Certified bond orders and spin densities of a seven-site cluster with 11 bonds in the Hubbard model

The seven sites have one orbital each, and the 11 bonds are 1–2–3–4–5–6, 1–4, 1–5, 2–4, 2–5, 3–5 and 4–7. The Hamiltonian is H = −t Σ hᵢⱼ + U Σ nᵢ↑nᵢ↓, where hᵢⱼ = Σσ (c†ᵢσ cⱼσ + h.c.) hops along a bond. Here t = 1 and U = 8, so energies are in units of t.

Consider the lowest state of this finite lattice model with seven electrons and total spin S = Sᶻ = 1/2, or the equal mixture if there are several. We bound its expectation values of 12 local operators X, such as h₄₇, Sᶻ₁, n₁↑n₁↓ and S₄·S₇. A bond's order is ⟨hᵢⱼ⟩/2.

Bounds are rounded outwards (lower ones down, upper ones up, after a tiny safety margin that can shift even round values). Ratios and percentages come from the printed numbers.

The one-electron levels are −3.771, −0.618, −0.243, 0, 1.210, 1.618 and 1.805, so seven free electrons leave an open shell, with one in the orbital at 0. Site by site, the frontier orbital is (0.71, 0, −0.71, 0, 0, 0, 0) at 0. A Lanczos vector of spin 1/2 over 1225 determinants shows that the lowest doublet has ⟨H⟩ ≤ −2.5788, against −1.9815 for the best determinant found, a correlation energy of 0.5973. So that doublet's ⟨X⟩ lies between the least and greatest values over all moments that obey its ceiling on ⟨H⟩, make ⟨A†B⟩ a positive semidefinite matrix, and have ⟨A†Z⟩ = 0 for Z = Σnᵢ − 7 and the total Sᶻ − 1/2 and S⁺. They are also invariant under the four permutations of the sites that preserve H. A and B run over 1, cᵢσ, nᵢ, nᵢ↑nᵢ↓, cᵢ↑cᵢ↓ and the spins Sᵢ and the families below, together with adjoints, spin-rotated images and i ↔ j.

level | added | moments | ⟨H⟩ ≥ | room under the ceiling | room/correlation energy | seconds for all X
1 | nᵢ↓cᵢ↑ on the 7 sites | 187 | −3.7550 | 1.1762 | 197% | 1.7
2 | Sᶻᵢcⱼ↑ + S⁻ᵢcⱼ↓ on the 11 bonds; Sᶻᵢcₖ↑ + S⁻ᵢcₖ↓ on the 9 pairs i, k two bonds apart | 847 | −2.6537 | 0.0749 | 13% | 23
3 | nᵢcⱼ↑ on the 11 bonds; S⁺ᵢcⱼ↓ on the 11 bonds; c†c and cc on all 21 pairs (the D, Q and G conditions) | 1993 | −2.6226 | 0.0438 | 7.3% | 270
4 | stationarity conditions, ⟨[H, A†B]⟩ = 0, true of any eigenstate, for A and B of the form cᵢ↑ or nᵢ↓cᵢ↑ | 2007 | −2.6183 | 0.0395 | 6.6% | 200

Each end of each interval on ⟨X⟩ has its own verified certificate.

X | free electrons | level 1 | level 2 | level 3 | level 4 | symmetry-averaged trial state
h₁₂ | 0.960 | [−0.32, 1.22] | [0.36, 0.80] | [0.418, 0.744] | [0.485, 0.653] | 0.605
h₁₄ | 0.619 | [−0.06, 0.92] | [0.20, 0.54] | [0.239, 0.494] | [0.261, 0.458] | 0.346
h₂₄ | 0.681 | [−0.34, 1.15] | [0.02, 0.42] | [0.051, 0.338] | [0.074, 0.307] | 0.146
h₄₅ | 0.478 | [−0.74, 1.49] | [0.00, 0.60] | [0.061, 0.500] | [0.098, 0.440] | 0.240
h₄₇ | 1.514 | [−0.22, 1.51] | [0.56, 1.06] | [0.620, 0.999] | [0.705, 0.877] | 0.825
h₄₇ − h₂₄ | 0.833 | [−0.95, 1.40] | [0.29, 0.92] | [0.397, 0.857] | [0.472, 0.746] | 0.679
Sᶻ₁ | 0.250 | [−0.25, 0.36] | [0.00, 0.35] | [0.083, 0.321] | [0.094, 0.318] | 0.257
Sᶻ₂ | 0.000 | [−0.26, 0.51] | [−0.16, 0.23] | [−0.157, 0.112] | [−0.154, 0.097] | −0.130
n₁↑n₁↓ | 0.123 | [−0.001, 0.187] | [0.012, 0.058] | [0.0162, 0.0478] | [0.0262, 0.0375] | 0.0281
n₄↑n₄↓ | 0.157 | [0.001, 0.201] | [0.033, 0.094] | [0.0386, 0.0835] | [0.0537, 0.0658] | 0.0585
S₂·S₄ | −0.043 | [−0.74, 0.74] | [−0.17, 0.19] | [−0.097, 0.168] | [−0.087, 0.164] | 0.080
S₄·S₇ | −0.215 | [−0.75, 0.75] | [−0.68, −0.41] | [−0.659, −0.460] | [−0.650, −0.475] | −0.597

Level 2 proves that ⟨h₄₇⟩ > ⟨h₂₄⟩, that the interaction lowers ⟨n₁↑n₁↓⟩ and that the interaction lowers ⟨S₄·S₇⟩. No level proves that the spin density on site 2 is negative, as in the trial state. Subtracting level 4's intervals of h₄₇ and h₂₄ would give [0.398, 0.803], 1.48 times as wide as bounding the difference itself. Stationarity narrows the intervals by 5% for S₂·S₄ up to 73% for n₄↑n₄↓.

A worse trial state raises the ceiling. At level 3 the interval for h₂₄ then grows like this:

ceiling raised by | room | interval | width/√room
0 | 0.0438 | [0.051, 0.338] | 1.4
0.04 | 0.0838 | [0.016, 0.417] | 1.4
0.1 | 0.1438 | [−0.020, 0.512] | 1.4
0.7 | 0.7438 | [−0.227, 1.003] | 1.4

From the first row to the third, the width goes as the room to the power 0.52, near the ½ expected if the least energy at fixed ⟨X⟩ is quadratic in ⟨X⟩.